Extinction rate of a population with splitting and death by crowding

Each site of an infinite chain is empty (0) or holds a particle (1). Strings of adjacent sites change as follows:
1 → 0 at rate 1
010 → 101 at rate 0.5
111 → 101 at rate 0.5
Bound the gap α above the empty state: the supremum of the rates at which the mean particle number decays exponentially from every finite start.

Bounds are rounded outwards (lower ones down, upper ones up). Percentages come from the printed bounds.

Let [w] count the occurrences of a pattern w, with * for any site, and let a prime denote the expected rate of change. Empty sites can be eliminated, as in [10] = [1] − [11]. Then
[1]′ = −0.5[1] − [11]
[11]′ = −2[11] + [1*1] − 2[111] − 0.5[1*11] − 0.5[11*1] + [1111]
[1*1]′ = 0.5[1] − [11] − 3[1*1] + 1.5[111] + [1**1] − 2[1111] − 0.5[1**11] + 0.5[1*111] − 0.5[11**1] + 0.5[111*1]
[111]′ = −3.5[111] + 0.5[1*11] + 0.5[11*1] − 2[1111] − [11*11] + [11111]

Lower bounds. These equations need not close. It is enough to find a combination F, at least a multiple of the particle number, with F′ ≤ −γF in every finite configuration; then α ≥ γ.
- F = [1] has F′ = −0.5[1] − [11]. On the configurations 1, 11, 101, 111, 1001, 1011, 1101, 1111, −F′/F is 0.50, 1.00, 0.50, 1.17, 0.50, 0.83, 0.83, 1.25. In general −F′ − 0.5F = [11] ≥ 0, so α ≥ 0.5.
- F = 12[1] − 5[11] − 2[1*1] + 2[111] = 7[1] + 3[01] + 2[001] has F′ = −7[1] + [1*1] − 2[1**1] + 3.5[1*11] + 3.5[11*1] − 5[1111] + [1**11] − [1*111] + [11**1] − 2[11*11] − [111*1] + 2[11111]. On the configurations 1, 11, 101, 111, 1001, 1011, 1101, 1111, −F′/F is 0.58, 0.74, 0.59, 0.77, 0.67, 0.64, 0.64, 0.79. In general −F′ − 0.58F = 0.04[1] + 0.06[11] + 1.84[111] + 0.5[0011] + 0.16[0101] + [1001] + 1.34[1100] + [00011] + [01001] ≥ 0, so α ≥ 0.58.

Upper bounds. Ending the process once its particles span more than 3 sites only speeds the decay. The shapes 1, 11, 101, 111 then have the generator G = [[−1.5,0,0.5,0], [2,−2,0,0], [2,0,−3,0], [0,2,1.5,−3.5]]. The vector f = (2, 4, 2, 4) has −Gf = (2, 4, 2, 3) ≤ 1.00f, so α ≤ 1.00. Widths 2, 4, 6, 9, 12 with f optimized give 1.50, 0.739, 0.635, 0.6138, 0.61164 (the last in 3 s).

An F with F′ ≥ −γF likewise gives α ≤ γ. Linear programs over the patterns up to each length, verified in integers, give:
length | α ≥ | α ≤ | seconds
1 | 0.500 | 1.50 | 0.2
2 | 0.500 | 0.814 | 0.2
3 | 0.585 | 0.707 | 0.2
4 | 0.601 | 0.649 | 0.3
5 | 0.6097 | 0.628 | 0.4
6 | 0.61117 | 0.6184 | 0.7
8 | 0.61140 | 0.6128 | 17

So 0.61140 ≤ α ≤ 0.61164, a width of 0.039% of the upper bound. Counts of single sites reach 82% of the upper bound.